12 repelling beads joined by 14 springs into two beads bridged by strands of 2, 2, 5 and 5 springs

Classical beads a to l move in three dimensions. Each of the springs ab, ah, bc, cd, cf, cl, de, ef, eg, ei, gh, ij, jk, kl has the energy r²/2, and each of the 66 pairs of beads adds 1/r, r being their distance. Springs can cross. Enclose the lowest energy E₀.

Bounds are rounded outwards (lower ones down, upper ones up), the best c down, and energies in other dimensions up. Unless stated otherwise, gaps come from the printed bounds, and shares of the gap are rounded so that they add up.

For any w > 0, 1/r ≥ m(w) − wr²/2 with m = (3/2)w^(1/3), and equality at w = 1/r³. Giving each pair a weight w leaves Σ m(w) plus a quadratic form in the positions, with the matrix Ω = L − L(w), where L is the springs' graph Laplacian and L(w) that of the weights. So Ω ⪰ 0 proves E₀ ≥ Σ m(w).

Equal weights. The degrees are 2, 2, 4, 2, 4, 2, 2, 2, 2, 2, 2, 2, and det(λ − L) = λ(λ − 2)(λ² − 3λ + 1)(λ² − 5λ + 5)(λ³ − 9λ² + 21λ − 12)(λ³ − 9λ² + 23λ − 14). Its lowest nonzero root, 0.382, must cover the eigenvalue 12w of L(w), so w = 0.03183 (rounded down) and E₀ ≥ 31.37.

Paths. There are 14, 20, 22, 8, 2 pairs at graph distances D = 1, 2, 3, 4, 5. Try w = c/D³. By Cauchy–Schwarz a pair's r² is at most D times the sum of r² along a shortest path, so it loads each spring there by c/D², shared equally among such paths. The loads, divided by c, are
bc cl eg ei: 1 + 4/4 + 6/9 + 4/16 + 1/25 = 2.9567
cd cf de ef: 1 + 3/4 + 4/9 + 1/16 = 2.2569
ab gh ij kl: 1 + 2/4 + 5/9 + 2/16 + 1/25 = 2.2206
ah jk: 1 + 2/4 + 3/9 + 2/16 + 1/25 = 1.9983
Loads up to 1 keep Ω ⪰ 0, so c ≈ 0.3382. The unrounded c gives m ≈ 1.0451, 0.5225, 0.3484, 0.2613, 0.2090 and E₀ ≥ 35.25. Testing Ω directly allows c = 0.4438, for 38.59.

Free weights. E is convex in the Gram matrix of the beads, so its minimum in 11 dimensions is easy to find, and its unrounded distances give the best w, here rounded down.
pairs | D | r | w | m | r in 3D
ab gh ij kl | 1 | 1.356 | 0.4 | 1.10521 | 1.36
ah jk | 1 | 1.296 | 0.459 | 1.15708 | 1.30
bc cl eg ei | 1 | 1.600 | 0.244 | 0.93732 | 1.60
cd cf de ef | 1 | 1.300 | 0.455 | 1.15371 | 1.29
ac ck eh ej | 2 | 2.732 | 0.049 | 0.54890 | 2.73
ag bh ik jl | 2 | 2.325 | 0.0795 | 0.64498 | 2.33
bd bf dg di dl fg fi fl | 2 | 2.260 | 0.0866 | 0.66364 | 2.23
bl gi | 2 | 3.079 | 0.0342 | 0.48689 | 3.13
ce | 2 | 2.048 | 0.116 | 0.73155 | 2.07
df | 2 | 1.507 | 0.292 | 0.99514 | 1.54
ad af dh dj dk fh fj fk | 3 | 2.936 | 0.0395 | 0.51085 | 2.89
ae ch cj ek | 3 | 3.181 | 0.031 | 0.47121 | 3.19
al bk gj hi | 3 | 4.276 | 0.0127 | 0.34997 | 4.33
be cg ci el | 3 | 2.863 | 0.0426 | 0.52388 | 2.88
bg il | 3 | 2.751 | 0.048 | 0.54514 | 2.77
ai bj gk hl | 4 | 4.674 | 0.00979 | 0.32089 | 4.73
ak hj | 4 | 5.339 | 0.00657 | 0.28094 | 5.42
bi gl | 4 | 4.129 | 0.0142 | 0.36323 | 4.18
aj hk | 5 | 5.494 | 0.00602 | 0.27287 | 5.57
Ω has the diagonal 0.867, 0.942, 2.241, 0.294, 2.241, 0.294, 0.942, 0.867, 0.942, 0.867, 0.867, 0.942, and exact elimination finds only the positive pivots 0.867, 0.527, 1.25, 0.145, 0.492, 0.003, 0.468, 0.001, 0.159, 0.008, 0.005. So E₀ ≥ 41.559. Weights of 14 digits (0.01 s) give 41.5746, and with the best of 150 descents in 3D,
41.5746 ≤ E₀ ≤ 41.5791.

Relative to the upper bound, the gap is 25% with equal weights, 15% with paths, 7.2% with the best c and 0.011% with free weights. The relaxed optimum spans 4 dimensions (numerically), with Σx² = 38.0, 11.3, 1.14, 0.765 along its principal axes. The trial has Σx² = 39.1, 11.5, 1.19. Of the gap, from unrounded values, 1.4% is the quadratic form Ω, and the tangents lose 98.6%, led by the rows of bd (25.4%), ad (23.4%) and df (13.8%). The best energies found in 1D (55.2306) and in 2D (42.0531) obey the same bound.